The saturation field of the spin-1 XXZ branched chain with biquadratic exchange

Each cell n ∈ ℤ has spins aₙ, bₙ and cₙ of length 1 (ħ = 1), and

H = H₀ − h Sᶻ_total, with H₀ = Σₙ [aˣₙcˣₙ + aʸₙcʸₙ + cˣₙaˣₙ₊₁ + cʸₙaʸₙ₊₁ + 2 (aᶻₙcᶻₙ + cᶻₙaᶻₙ₊₁) + 0.75 (aˣₙbˣₙ + aʸₙbʸₙ) + 1.5 aᶻₙbᶻₙ − 0.5 [(aₙ·cₙ)² + (cₙ·aₙ₊₁)²]].

Bracket h_sat, the least h at which the polarized state is a ground state.

Bounds and percentage ranges are rounded outwards (lower ends down, upper ends up), but values after ≈ are rounded to the nearest. Excesses come from the printed numbers.

The polarized state has ⟨H₀⟩ = 2 × 2 × 1 + 1.5 × 1 − 2 × 0.5 × 1 = 4.5 per cell. A magnon (one spin lowered by a step) of momentum k costs an eigenvalue of h + T, where the Hermitian matrix T has

T_aa = −5.5, T_bb = −1.5, T_cc = −4, T_ab = 0.75, T_ac = 1 + e^(−ik), T_bc = 0.

With u = cos k, det(h + T) = h³ − 11h² − 2uh + 33.6875h + 3u − 27.75. This is (h − 2.75)(h² − 8.25h + 9) at k = 0 and (h − 4)(h² − 7h + 7.6875) at k = π. Over all k, the largest root in h occurs at k = 0. Below it a magnon lowers the energy, so h_sat ≥ h₁ = (33 + 3√57)/8 ≈ 6.95619.

N magnons that change H₀ by E prove h_sat ≥ −E/N. A site named twice is lowered twice. On Bloch sums of the magnon pairs a₁a₁, a₁c₁, a₁a₂ and c₁a₂ with momentum 0, H₀ changes by [[−12, 1.5, 0, 1.5], [1.5, −8, 1, 0], [0, 1, −11, 1], [1.5, 0, 1, −8]], with lowest level at most −13.0891, so h_sat ≥ 6.5445, not yet above h₁. Each row below limits the span from the first magnon to the last, in sites ordered a₁, b₁, c₁, a₂, …, which cramps the larger N.

N | greatest span | states | momentum | mean span | h_sat ≥ | above h₁?
2 | 48 | 147 | 0 | 1.7 | 7.0456 | yes
3 | 24 | 972 | 0 | 11.4 | 7.0091 | yes
4 | 12 | 1290 | 0 | 8.0 | 6.9614 | yes
5 | 8 | 1134 | 0 | 6.3 | 6.5545 | no
6 | 6 | 648 | 0 | 6.0 | 6.2275 | no

The two magnons favour a₁a₁ (40%), a₁a₂ (12%) and a₁c₁ (10%), with the rest spread over other configurations.

From above, H is the sum of the translates of

K = aˣ₁cˣ₁ + aʸ₁cʸ₁ + cˣ₁aˣ₂ + cʸ₁aʸ₂ + 2 (aᶻ₁cᶻ₁ + cᶻ₁aᶻ₂) + (3/4) (aˣ₁bˣ₁ + aʸ₁bʸ₁) + (3/2) aᶻ₁bᶻ₁ − (1/2) [(a₁·c₁)² + (c₁·a₂)²] − h[(1/2) (aᶻ₁ + aᶻ₂) + bᶻ₁ + cᶻ₁],

whose polarized state lies below all its states with 1, 2, 3 and 4 magnons beyond h ≈ 7.792, 8.103, 6.827 and 6.341 respectively (no larger number needs more than the highest of these), so h_sat ≤ 8.103. Longer runs of sites, and added terms that cancel between translates, give these upper bounds:

best cluster tried of each length | equal shares | best terms added | excess over 7.0456 | time
a₁…a₂ | 8.103 | 7.125 | 1.1% | 0.1 s
c₁…a₃ | 10.711 | 7.108 | 0.89% | 0.2 s
a₁…c₂ | 9.506 | 7.108 | 0.89% | 1 s

So 7.0456 ≤ h_sat ≤ 7.108, which exceeds h₁ by 1.2 to 2.2%. The lower bound comes from the row with N = 2 and greatest span 48, and the upper from the row c₁…a₃, by separate certificates that are not printed.

With coupling g on (aₙ·cₙ)² + (cₙ·aₙ₊₁)², and 2, 3 and 4 magnons kept within spans of only 32, 16 and 10 sites, which can understate or hide their binding:

g | h₁ | reached at | from 2 to 4 magnons | best upper bound on a₁…c₂
−0.25 | (33 + 3√57)/8 ≈ 6.9562 | k = 0 | not needed | 6.9562
−0.75 | (33 + 3√57)/8 ≈ 6.9562 | k = 0 | 7.5383 (N = 2) | 7.6156
−1 | (33 + 3√57)/8 ≈ 6.9562 | k = 0 | 8.0980 (N = 2) | 8.1656
−1.5 | (33 + 3√57)/8 ≈ 6.9562 | k = 0 | 9.2766 (N = 2) | 9.3267
−2 | (33 + 3√57)/8 ≈ 6.9562 | k = 0 | 10.4874 (N = 2) | 10.5264